Which excitation classes a density-matrix bound needs: phosgene (COCl₂), (10e, 9o)

The model geometry is planar C2v, with these bond lengths in Å: each C–Cl 1.73; C–O 1.18. Angle: Cl1–C–Cl2 112°. H is the Coulomb Hamiltonian of 10 electrons in the 9 natural orbitals of a ¹A₁ CASSCF/def2-SVP solution, with 19 inner orbitals (8 a₁, 2 a₂, 2 b₁, 7 b₂) kept full. This finite model is defined by its integrals in double precision, and its lower bounds say nothing about the continuum.

Orbitals (C2v labels; main atomic weights):
1 (a₁): on O; O 2s 82%
2 (a₁): σ(C–O); O 2p 62%, C 2s 23%
3 (b₂): σ(C–Cl); Cl 3p 60%, C 2p 37%
4 (a₁): σ(C–Cl); Cl 3p 49%, C 2p 27%
5 (b₁): π(C–O); O 2p 64%, C 2p 34%
6 (b₁): π*(C–O); C 2p 56%, O 2p 34%
7 (a₁): σ*(C–Cl); C 2s 42%, Cl 3p 42%
8 (b₂): σ*(C–Cl); C 2p 47%, Cl 3p 30%, non-valence 10%
9 (a₁): σ*(C–O); C 2p 41%, O 2p 20%, O 2s 15%, non-valence 11%

The determinant Φ with occupations |222220000⟩ lies at −1031.3301 hartree. E is H's lowest singlet eigenvalue, in millihartree (mEh) from there, and −E will be called the correlation energy. If operators are sorted by whether each index is filled or empty in Φ, which classes tighten the lower bound?

Energy bounds are rounded outwards (lower ones down, upper ones up). The gaps and percentages that follow come from the printed numbers.

⟨H⟩ is linear in the one- and two-electron density matrices (the moments), so its minimum under conditions that every state obeys is a lower bound, here certified in interval arithmetic. The minimizing moments are called the optimum. With annihilators a, occupations n = a†a and their total N, ⟨B†B⟩ ≥ 0 for any linear combination B of monomials aa (D), a†a† (Q) or a†a (G). For aaa (T1) or a†aa (T2), the three-electron terms cancel in ⟨B†B + BB†⟩ ≥ 0. The moments are spin-invariant, and obey the sum rules ⟨X(N − 10)⟩ = ⟨XS_z⟩ = 0 for X = 1 or a†a.

Full CI (1,436 ¹A₁ functions) gives a state Ψ with the leading weights |222220000⟩ 0.937, |222202000⟩ 0.021, |221120110⟩ 0.0078, |212211001⟩ 0.0058, |222020200⟩ 0.0037, |220220020⟩ 0.0033 and occupations 1.998, 1.981, 1.976, 1.974, 1.941, 0.061, 0.029, 0.021, 0.019. Ψ proves E ≤ −118.774 and is numerically exact, so a lower bound's gap to that is its own slack. DQG gives E ≥ −132.71 in 0.7 s, a gap of 13.936 mEh, or 12% of the correlation energy.

Write o for an annihilator on the filled orbitals 1, 2, 3, 4 and 5, and v for one on the empty 6, 7, 8 and 9. The column Φ has ⟨B†B⟩, or ⟨B†B + BB†⟩, in Φ for a monomial B on distinct spin orbitals. Moments are uncertified. Barring one class of monomials from the B of DQG gives:
class | monomials | Φ | E ≥ without it | factor on the gap
oo (D) | C(10,2) = 45 | 1 | −135.82 | ×1.22
ov (D) | 10×8 = 80 | 0 | −133.51 | ×1.06
vv (D) | C(8,2) = 28 | 0 | −135.96 | ×1.23
o†o† (Q) | C(10,2) = 45 | 0 | −140.2 | ×1.54
o†v† (Q) | 10×8 = 80 | 0 | −135.29 | ×1.19
v†v† (Q) | C(8,2) = 28 | 1 | −139.1 | ×1.46
o†o (G) | 10×10 = 100 | 0 | −190.8 | ×5.17
o†v (G) | 10×8 = 80 | 0 | −612 | ×35.4
v†o (G) | 8×10 = 80 | 1 | −607 | ×35.0
v†v (G) | 8×8 = 64 | 0 | −199.3 | ×5.78

Without vv, the optimum violates D, for example on orbitals 5 [π(C–O)], 6 [π*(C–O)] and 7 [σ*(C–Cl)]. Take B₁ = a₅↓a₅↑, B₂ = a₆↓a₆↑ and B₃ = a₇↓a₇↑.
rounded mean of | Ψ | optimum
B₁†B₁ = n₅↑n₅↓ | 0.9636 | 0.9597
B₂†B₂ = n₆↑n₆↓ | 0.0235 | 0.0288
B₃†B₃ = n₇↑n₇↓ | 0.0067 | 0.0069
B₁†B₂ = a†₅↑a†₅↓a₆↓a₆↑ | −0.1456 | −0.1560
B₁†B₃ = a†₅↑a†₅↓a₇↓a₇↑ | −0.0081 | −0.0228
B₂†B₃ = a†₆↑a†₆↓a₇↓a₇↑ | 0.0022 | −0.0079
For B = B₁ + 4B₂ + 4B₃, the last column gives ⟨B†B⟩ = 0.9597 + 16×0.0288 + 16×0.0069 − 8×0.1560 − 8×0.0228 − 32×0.0079 = −0.1523, against 0.2876 in Ψ.

Without o†o†, the optimum violates Q, for example on orbitals 1 [on O], 5 [π(C–O)] and 6 [π*(C–O)]. Take B₁ = a†₆↑a†₆↓, B₂ = a†₅↑a†₅↓ and B₃ = a†₁↑a†₁↓.
rounded mean of | Ψ | optimum
B₁†B₁ = (1−n₆↑)(1−n₆↓) = 1 − n₆↑ − n₆↓ + n₆↑n₆↓ | 0.963 | 0.958
B₂†B₂ = (1−n₅↑)(1−n₅↓) = 1 − n₅↑ − n₅↓ + n₅↑n₅↓ | 0.023 | 0.024
B₃†B₃ = (1−n₁↑)(1−n₁↓) = 1 − n₁↑ − n₁↓ + n₁↑n₁↓ | 0.001 | 0.002
B₁†B₂ = a₆↓a₆↑a†₅↑a†₅↓ = a†₅↑a†₅↓a₆↓a₆↑ | −0.146 | −0.160
B₁†B₃ = a₆↓a₆↑a†₁↑a†₁↓ = a†₁↑a†₁↓a₆↓a₆↑ | −0.022 | −0.048
B₂†B₃ = a₅↓a₅↑a†₁↑a†₁↓ = a†₁↑a†₁↓a₅↓a₅↑ | 0.004 | −0.007
For B = B₁ + 4B₂ + 4B₃, the last column gives ⟨B†B⟩ = 0.958 + 16×0.024 + 16×0.002 − 8×0.160 − 8×0.048 − 32×0.007 = −0.514, against 0.131 in Ψ.

Without o†v, the optimum violates G, for example on orbitals 3 [σ(C–Cl)], 5 [π(C–O)], 6 [π*(C–O)] and 8 [σ*(C–Cl)]. Take B₁ = a†₈↑a₃↑, B₂ = a†₈↓a₃↓ and B₃ = a†₅↑a₆↑.
rounded mean of | Ψ | optimum
B₁†B₁ = n₃↑(1−n₈↑) = n₃↑ − n₃↑n₈↑ | 0.986 | 0.921
B₂†B₂ = n₃↓(1−n₈↓) = n₃↓ − n₃↓n₈↓ | 0.986 | 0.921
B₃†B₃ = (1−n₅↑)n₆↑ = n₆↑ − n₅↑n₆↑ | 0.028 | 0.077
B₁†B₂ = a†₃↑a₈↑a†₈↓a₃↓ = −a†₃↑a†₈↓a₈↑a₃↓ | 0.003 | 0.003
B₁†B₃ = a†₃↑a₈↑a†₅↑a₆↑ = −a†₃↑a†₅↑a₈↑a₆↑ | −0.009 | −0.264
B₂†B₃ = a†₃↓a₈↓a†₅↑a₆↑ = −a†₃↓a†₅↑a₈↓a₆↑ | −0.021 | −0.264
For B = B₁ + B₂ + 3B₃, the last column gives ⟨B†B⟩ = 0.921 + 0.921 + 9×0.077 + 2×0.003 − 6×0.264 − 6×0.264 = −0.627, against 2.050 in Ψ.

Now add one three-index class to DQG. An eigenvalue is the least value of a condition's mean square over B with coefficients of norm 1, here at the DQG optimum (– if above −10⁻⁵).
class | monomials | Φ | eigenvalue | E ≥ | gap closed
ooo (T1) | C(10,3) = 120 | 1 | – | −132.71 | 0%
oov (T1) | C(10,2)×8 = 360 | 0 | −0.0047 | −128.79 | 28%
ovv (T1) | 10×C(8,2) = 280 | 0 | −0.0052 | −129.56 | 23%
vvv (T1) | C(8,3) = 56 | 1 | – | −132.71 | 0%
o†oo (T2) | 10×C(10,2) = 450 | 0 | −0.0031 | −132.45 | 1.9%
o†ov (T2) | 10×10×8 = 800 | 0 | −0.0052 | −128.07 | 33%
o†vv (T2) | 10×C(8,2) = 280 | 1 | – | −132.71 | 0%
v†oo (T2) | 8×C(10,2) = 360 | 1 | – | −132.71 | 0%
v†ov (T2) | 8×10×8 = 640 | 0 | −0.0048 | −129.28 | 25%
v†vv (T2) | 8×C(8,2) = 224 | 0 | – | −132.71 | 0%

Within o†ov, the DQG optimum violates T2, for example on orbitals 2 [σ(C–O)], 3, 4 [σ(C–Cl)], 5 [π(C–O)] and 7, 8 [σ*(C–Cl)]. Take B₁ = a†₅↓a₇↑a₃↑, B₂ = a†₅↓a₈↑a₄↑ and B₃ = a†₅↓a₈↑a₂↑ (braces are anticommutators).
rounded mean of | Ψ | DQG
{B₁†, B₁} = n₃↑(1−n₅↓)n₇↑ + (1−n₃↑)n₅↓(1−n₇↑) = n₅↓ − n₃↑n₅↓ + n₃↑n₇↑ − n₅↓n₇↑ | 0.0087 | 0.0102
{B₂†, B₂} = n₄↑(1−n₅↓)n₈↑ + (1−n₄↑)n₅↓(1−n₈↑) | 0.0099 | 0.0075
{B₃†, B₃} = n₂↑(1−n₅↓)n₈↑ + (1−n₂↑)n₅↓(1−n₈↑) | 0.0060 | 0.0009
{B₁†, B₂} = [(1−n₅↓) + n₅↓]a†₃↑a†₇↑a₈↑a₄↑ = a†₃↑a†₇↑a₈↑a₄↑ | −0.0071 | −0.0077
{B₁†, B₃} = [(1−n₅↓) + n₅↓]a†₃↑a†₇↑a₈↑a₂↑ = a†₃↑a†₇↑a₈↑a₂↑ | 0.0033 | 0.0025
{B₂†, B₃} = [(1−n₅↓)n₈↑ − n₅↓(1−n₈↑)]a†₄↑a₂↑ = −(n₅↓ − n₈↑)a†₄↑a₂↑ | 0.0000 | 0.0016
For B = B₁ + B₂ − B₃, the last column gives ⟨B†B + BB†⟩ = 0.0102 + 0.0075 + 0.0009 − 2×0.0077 − 2×0.0025 − 2×0.0016 = −0.0050, against 0.0038 in Ψ. Alone, this 3×3 block gives E ≥ −132.59, closing 0.9% of the gap.

Two classes in the same B also bring their cross terms. The best six of the 21 pairs within T1 or T2:
pair | their separate shares | E ≥ | gap closed
o†oo with v†ov | 1.9% and 25% | −125.06 | 55%
o†ov with v†vv | 33% and 0% | −125.23 | 54%
o†ov with v†ov | 33% and 25% | −126.00 | 48%
o†ov with v†oo | 33% and 0% | −126.06 | 48%
oov with ovv | 28% and 23% | −126.44 | 45%
ooo with ovv | 0% and 23% | −126.44 | 45%

Across o†oo and v†ov, the DQG optimum violates T2, for example on orbitals 2 [σ(C–O)], 4 [σ(C–Cl)], 5 [π(C–O)], 6 [π*(C–O)] and 7 [σ*(C–Cl)]. Take B₁ = a†₇↓a₆↑a₄↑, B₂ = a†₆↓a₆↑a₅↑ and B₃ = a†₂↓a₅↑a₂↑, with {B₁†, B₃} = 0.
rounded mean of | Ψ | DQG
{B₁†, B₁} = n₄↑n₆↑(1−n₇↓) + (1−n₄↑)(1−n₆↑)n₇↓ = n₇↓ + n₄↑n₆↑ − n₄↑n₇↓ − n₆↑n₇↓ | 0.0331 | 0.0302
{B₂†, B₂} = n₅↑n₆↑(1−n₆↓) + (1−n₅↑)(1−n₆↑)n₆↓ | 0.0019 | 0.0018
{B₃†, B₃} = n₂↑(1−n₂↓)n₅↑ + (1−n₂↑)n₂↓(1−n₅↑) | 0.0040 | 0.0017
{B₁†, B₂} = −[n₆↑ + (1−n₆↑)]a†₄↑a†₆↓a₇↓a₅↑ = −a†₄↑a†₆↓a₇↓a₅↑ | 0.0036 | 0.0076
{B₂†, B₃} = −[n₅↑ + (1−n₅↑)]a†₂↓a†₆↑a₆↓a₂↑ = −a†₂↓a†₆↑a₆↓a₂↑ | −0.0014 | −0.0021
For B = B₁ − 3B₂ − 2B₃, the last column gives ⟨B†B + BB†⟩ = 0.0302 + 9×0.0018 + 4×0.0017 − 6×0.0076 − 12×0.0021 = −0.0176, against 0.0278 in Ψ. Alone, this 3×3 block gives E ≥ −132.66, closing 0.4% of the gap.

Across o†ov and v†vv, the DQG optimum violates T2, for example on orbitals 2 [σ(C–O)], 5 [π(C–O)], 6 [π*(C–O)], 7, 8 [σ*(C–Cl)] and 9 [σ*(C–O)]. Take B₁ = a†₆↓a₉↓a₈↑, B₂ = a†₆↓a₈↑a₇↓ and B₃ = a†₅↓a₈↑a₂↓.
rounded mean of | Ψ | DQG
{B₁†, B₁} = (1−n₆↓)n₈↑n₉↓ + n₆↓(1−n₈↑)(1−n₉↓) = n₆↓ − n₆↓n₈↑ − n₆↓n₉↓ + n₈↑n₉↓ | 0.0285 | 0.0333
{B₂†, B₂} = (1−n₆↓)n₇↓n₈↑ + n₆↓(1−n₇↓)(1−n₈↑) | 0.0331 | 0.0328
{B₃†, B₃} = n₂↓(1−n₅↓)n₈↑ + (1−n₂↓)n₅↓(1−n₈↑) | 0.0081 | 0.0043
{B₁†, B₂} = −[(1−n₆↓)n₈↑ − n₆↓(1−n₈↑)]a†₉↓a₇↓ = (n₆↓ − n₈↑)a†₉↓a₇↓ | −0.0016 | −0.0004
{B₁†, B₃} = −[n₈↑ + (1−n₈↑)]a†₅↓a†₉↓a₆↓a₂↓ = −a†₅↓a†₉↓a₆↓a₂↓ | 0.0096 | 0.0106
{B₂†, B₃} = [n₈↑ + (1−n₈↑)]a†₅↓a†₇↓a₆↓a₂↓ = a†₅↓a†₇↓a₆↓a₂↓ | 0.0072 | 0.0086
For B = B₁ + B₂ − 3B₃, the last column gives ⟨B†B + BB†⟩ = 0.0333 + 0.0328 + 9×0.0043 − 2×0.0004 − 6×0.0106 − 6×0.0086 = −0.0112, against 0.0305 in Ψ. Alone, this 3×3 block gains next to nothing.

From the best pair, classes are added according to the eigenvalue that they expose at the last optimum.
added | eigenvalue | spin-adapted operators | E ≥ | gap over −E | DQG gap closed | seconds
o†oo, v†ov | −0.0059 | 415 | −125.06 | 5.3% | 55% | 1.2
o†vv | −0.0037 | 525 | −122.21 | 2.9% | 75% | 1.3
o†ov | −0.0016 | 825 | −120.93 | 1.8% | 85% | 3.5
v†vv | −0.00044 | 913 | −119.842 | 0.90% | 92% | 4.6
v†oo | −0.00016 | 1053 | −119.181 | 0.34% | 97% | 5.6
ooo, oov, ovv, vvv | not calculated | 1377 | −119.181 | 0.34% | 97% | 10

With 30% of the operators, o†oo and v†ov bring 57% of what all of T1 and T2 bring.